One qubit and two modes with tilted and quadrature coupling

With Pauli matrices X, Y, Z and untruncated oscillators a and b, in units of a's quantum,
H = 0.5Z + a†a + b†b + (0.4X + 0.2Z)(a + a†) + [0.8iYb† + h.c.].
Bound the ground energy E from below, by sums of squares and by constraints on the ground state's moments.

Bounds are rounded outwards (lower ones down, upper ones up). Gaps and percentages come from the printed numbers, unless stated otherwise.

H is real. A Ritz state with up to 10 quanta gives E ≤ −0.96122441, which is S ≈ 0.461 below the uncoupled level at −0.500. Dropping the squares A†A with A = 0.4X + 0.2Z + a and A†A with A = 0.8iY + b leaves −0.84 + 0.5Z, so E ≥ −1.3400, a gap of 0.82 S.

Any other squares A†A may be dropped too, if what remains acts on the qubit alone. Letting A combine a, a†, b, b† and qubit operators of the same symmetry gives −1.0681, closing 72% of that gap. Further terms in A, the best pair first, with the runners-up in brackets:
Zb and Zb†: −0.9936, 91% closed (in their place, the pair with Za would reach about −1.0264 and that with Xa −1.0416).
iYa and iYa†: −0.9785, 95% closed (in their place, the pair with Xb would reach about −0.9801 and that with Xa −0.9820).
Za and Za†: −0.9717, 97% closed (in their place, the pair with Xa would reach about −0.9768 and that with Xb −0.9782).

Pruned and rounded, such a certificate is H = R + Σ Qᵢⱼvᵢ†vⱼ, with Q positive semidefinite and given by its lower triangle:
v = (X, iY, a, a†, b, b†, iYa, iYa†, Zb, Zb†),
Q = [0.595; −0.279, 0.292; 0.283, −0.082, 0.53; 0.117, −0.082, 0.014, 0.033; −0.057, 0.152, −0.013, −0.035, 0.178; 0.052, −0.058, 0.035, 0.013, −0.01, 0.023; −0.165, −0.009, −0.456, 0.011, 0, −0.005, 0.43; −0.035, 0.009, 0.011, −0.008, −0.005, 0, −0.014, 0.007; 0.485, −0.083, 0.02, 0.097, 0.029, −0.022, 0, −0.054, 0.752; −0.105, 0.088, −0.097, −0.02, 0.022, −0.029, 0.054, 0, 0.01, 0.047].
Expanding reproduces H's terms with oscillators, for example:
Xa: 0.283 + 0.117 = 0.4
Za: 0.165 + 0.035 = 0.2
iYb: −0.485 − 0.105 − 0.152 − 0.058 = −0.8
a†a: 0.53 + 0.033 + 0.43 + 0.007 = 1
b†b: 0.178 + 0.023 + 0.752 + 0.047 = 1
a: −0.009 + 0.009 = 0
iYa: 0.082 − 0.082 = 0
Xb: −0.057 + 0.052 − 0.083 + 0.088 = 0
a²: 0.014 − 0.014 = 0
ab: 0.035 − 0.035 = 0
What remains is R = −0.997, so E ≥ −0.997. This short version closes 91% of the first gap.

Allowing every A that is linear in the oscillators is the same as minimizing ⟨H⟩ over moments of degree 2 with all ⟨A†A⟩ ≥ 0, and gives −0.9710. An eigenstate also has ⟨[H, O]⟩ = 0, which that optimum violates. Of the most violated cases, these four gain most, with shares from unrounded bounds:
[H, iYb] = 0.8 + Xb − iYb + 0.4(Xab + Xa†b) − 0.8(Zab + Za†b) has the mean −0.047. Imposed alone, it closes 13% of what is left.
[H, Xb] = 0.8Z − Xb + iYb + 0.4i(Yab + Ya†b) − 1.6(Zb² − Zb†b) has the mean −0.044. Imposed alone, it closes 1.9% of what is left.
[H, Za] = −0.2 − 0.4iY − Za − 0.8i(Ya² + Ya†a) + 1.6(Xab − Xb†a) has the mean 0.0038. Imposed alone, it closes under 1% of what is left.
[H, Xa] = −0.4 + 0.2iY − Xa + iYa + 0.4i(Ya² + Ya†a) − 1.6(Zab − Zb†a) has the mean 0.0035. Imposed alone, it closes under 1% of what is left.
A ground state has ⟨O†[H, O]⟩ ≥ 0 as well, since O cannot lower its energy. The cases that limit the fourth moments are
O = a²: ⟨0.8Xa†²a + 0.4Za†²a + 2a†²a²⟩ ≤ 0.
O = ab: ⟨0.8iYa†b†a + 0.4Xa†b†b + 0.2Za†b†b + 2a†b†ab⟩ ≤ 0.
O = b²: ⟨1.6iYb†²b + 2b†²b²⟩ ≤ 0.

In the table O runs over the products whose commutator fits the degree, and ⟨Oᵢ†[H, Oⱼ]⟩ is a positive matrix.
constraints | moments | lower bound | gap/S | time
degree 2: squares | 32 | −0.9710 | 0.021 | 10 ms
and [H, O] | 32 | −0.9667 | 0.012 | 10 ms
and O†[H, O] | 32 | −0.9667 | 0.012 | 10 ms
degree 4: squares alone | 145 | −0.9710 | 0.021 | 50 ms
and O†[H, O] for O = a², ab, b² | 145 | −0.96144 | 4.7e-4 | 40 ms
and [H, O] | 145 | −0.96136 | 2.9e-4 | 40 ms
and O†[H, O] | 145 | −0.96122497 | 1.2e-6 | 90 ms
Squares of degree 4 alone gain nothing, as their quartic terms cannot cancel. The solver's residuals are bounded with the ground state's ‖aᵏψ‖ ≤ 0.6ᵏ and ‖bᵏψ‖ ≤ 0.8ᵏ, which follow from taking those powers for O. Maximizing ⟨H⟩ under the last row's constraints gives E ≤ −0.961198 with no trial state.

With ⟨H⟩ held below the Ritz bound, the sixth row encloses these moments of the equal mixture of ground states:
moment | first row's optimum (uncertified) | proved
⟨Z⟩ | −0.631 | [−0.6434, −0.6427]
⟨Xa⟩ | −0.156 | [−0.1554, −0.1550]
⟨Za⟩ | −0.134 | [−0.1354, −0.1350]
⟨iYb⟩ | 0.532 | [0.4978, 0.4984]
⟨a²⟩ | 0.089 | [0.0890, 0.0892]
⟨a†a⟩ | 0.055 | [0.0543, 0.0546]
⟨b†b⟩ | 0.319 | [0.2808, 0.2814]